Exactly solvable pieces for the spin-1 Heisenberg model on the breathing pyrochlore lattice, J = (1, 1/3)

Spins 1 sit on the infinite breathing pyrochlore lattice. Its 3D cell has four sites (A1 to A4), and A2(0,0,1) is A2 shifted by (0,0,1) cells. Each cell's twelve bonds form two symmetry classes:
class 1, J₁ = 1: A1–A2, A1–A3, A1–A4, A2–A3, A2–A4, A3–A4 (making tetrahedra)
class 2, J₂ = 1/3: A1–A2(0,0,1), A1–A3(0,−1,0), A1–A4(−1,0,0), A2–A3(0,−1,−1), A2–A4(−1,0,−1), A3–A4(−1,1,0) (making tetrahedra)
H = Σ J Sᵢ·Sⱼ counts each bond once, with ħ = 1. Bound the ground-state energy per site, e.

Decimal bounds are rounded outwards (lower ones down, upper ones up). Gaps and percentages come from the printed numbers.

Let cₖ be the mean of ⟨S·S⟩ over class k. The classes have 3/2 and 3/2 bonds per site, so e = (3/2)c₁ + (1/2)c₂. An operator inequality on a small piece, averaged over its symmetry copies, constrains c₁ and c₂ in any state. Minimizing e under such constraints gives a lower bound. A piece's sites are numbered as listed, and a sum of spins shares its letter with its quantum number.

Single bonds allow −2 ≤ c₁, c₂ ≤ 1, so e ≥ −4, with the optimum c = (−2, −2).

Stars.
(a) On the four-arm star {A1, A2, A3, A4, A2(0,0,1)}, K = S₂+S₃+S₄+S₅ and T = S₁+K give S₁·K = (1/2)T(T+1) − (1/2)K(K+1) − 1, with minimum −5 at (K, T) = (4, 3) (next −4 at (3, 2), then −3 at (2, 1)). Its bonds 1–2, 1–3, 1–4 (class 1) and 1–5 (class 2) give 3c₁ + c₂ ≥ −5, which the last optimum's −8 violates.
By (a), e = (1/2)(3c₁ + c₂) ≥ −5/2, now at c = (−4/3, −1).

Simplices.
(b) On the tetrahedron {A1, A2(0,0,1), A3(0,−1,0), A4(−1,0,0)}, T = S₁+S₂+S₃+S₄ gives S₁·S₂ + S₁·S₃ + S₁·S₄ + S₂·S₃ + S₂·S₄ + S₃·S₄ = (1/2)T(T+1) − 4, with minimum −4 at T = 0 (next −3 at 1, then −1 at 2). Its six bonds of class 2 give 6c₂ ≥ −4, which the last optimum's −6 violates.
(c) The tetrahedron {A1, A2, A3, A4} has the levels of (b). Its six bonds of class 1 give 6c₁ ≥ −4, which the last optimum's −8 violates.
By (b) and (c), e = (1/12)(6c₂) + (1/4)(6c₁) ≥ −1/3 − 1 = −4/3, now at c = (−2/3, −2/3).

Complete multipartite pieces.
(d) On the square {A1, A2, A3, A4} (opposite corners first), K = S₁+S₂, L = S₃+S₄ and T = K+L give K·L = (1/2)T(T+1) − (1/2)L(L+1) − (1/2)K(K+1), with minimum −6 at (K, L, T) = (2, 2, 0) (next −5 at (2, 2, 1)). Its four bonds of class 1 give 4c₁ ≥ −6, which the last optimum's −8/3 satisfies.
They gain nothing, as c = (−2/3, −2/3) still satisfies both inequalities kept for these pieces. The other is 4c₂ ≥ −6, from equal weights on the square {A1, A2(0,0,1), A3(0,−1,0), A4(−1,0,0)} (opposite corners first).

Pieces with weighted inner bonds.
(e) On the 7-site piece {A1, A2, A3, A4, A2(0,0,1), A3(0,−1,0), A4(−1,0,0)}, K = S₂+S₃+S₄, L = S₅+S₆+S₇, M = K+L and T = S₁+M give 2S₁·M + S₅·S₆ + S₅·S₇ + S₆·S₇ + S₂·S₃ + S₂·S₄ + S₃·S₄ = T(T+1) − M(M+1) + (1/2)L(L+1) + (1/2)K(K+1) − 8, with minimum −10 at (K, L, M, T) = (1, 1, 2, 1), (1, 2, 3, 2) and (2, 2, 4, 3) (next −9), up to swapping like groups of sites. Its six class-1 and six class-2 bonds, counted with their weights, give 9c₁ + 9c₂ ≥ −10, which the last optimum's −12 violates.
By (c) and (e), e = (1/6)(6c₁) + (1/18)(9c₁ + 9c₂) ≥ −2/3 − 5/9 = −11/9, now at c = (−2/3, −4/9).

Trial states give upper bounds.
Put A3 and A4 down and A1 and A2 up in every cell. Then 4 of 6 and 4 of 6 bonds are antiparallel, so c = (−1/3, −1/3) and e ≤ −2/3 < −0.6666.
Or isolate the bonds {A1, A2} and {A3, A4}, repeated in every cell. Rotation-averaged ground states make all other bonds vanish. So e ≤ (−2 × 2)/4 = −1.

Each row keeps the pieces above it, except in the last column. Gaps run from the exact fractions above to the −1 of the product of pieces, relative to its magnitude.
pieces added | inequalities kept for these pieces (the strongest for each left side) | e ≥ | gap | e ≥ from these and single bonds
single bonds | 4 | −4.0000 | 300% | −4.0000
stars | 7 | −2.5000 | 150% | −2.5000
simplices | 2 | −1.3334 | 33% | −1.3334
complete multipartite pieces | 2 | −1.3334 | 33% | −3.0000
pieces with weighted inner bonds | 46 | −1.2223 | 22% | −1.2223
The last column also rests on:
  9c₁ ≥ −6, from weights 2 (2–3, 2–4, 3–4) and 1 (1–2, 1–3, 1–4) on the tetrahedron {A1, A2, A3, A4}
  for complete multipartite pieces, e = (3/8)(4c₁) + (1/8)(4c₂) ≥ −9/4 − 3/4 = −3
  for pieces with weighted inner bonds, e = (1/9)(9c₁) + (1/18)(9c₁ + 9c₂) ≥ −2/3 − 5/9 = −11/9
Of the inequalities kept in all rows together, 50 aren't printed above, as no bound in the table needs them.

So −1.2223 ≤ e ≤ −1.0000. The product of pieces, with c = (−2/3, 0), leaves slack 0 in (c) and 4 in (e). Multiplied by 1/6 and 1/18, that is 0% and 100% of the gap of 2/9. With e ≤ −1, single bonds and the lettered inequalities force −0.667 ≤ c₁ ≤ −0.444; −0.667 ≤ c₂ ≤ 0.000.

Varying J₂ alone needs no new inequality. The bound is then a broken line:
J₂ | optimal c | e ≥
0 to 1 | (−2/3, −4/9) | −1 − (2/3)J₂
1 to 2 | (−4/9, −2/3) | −2/3 − J₂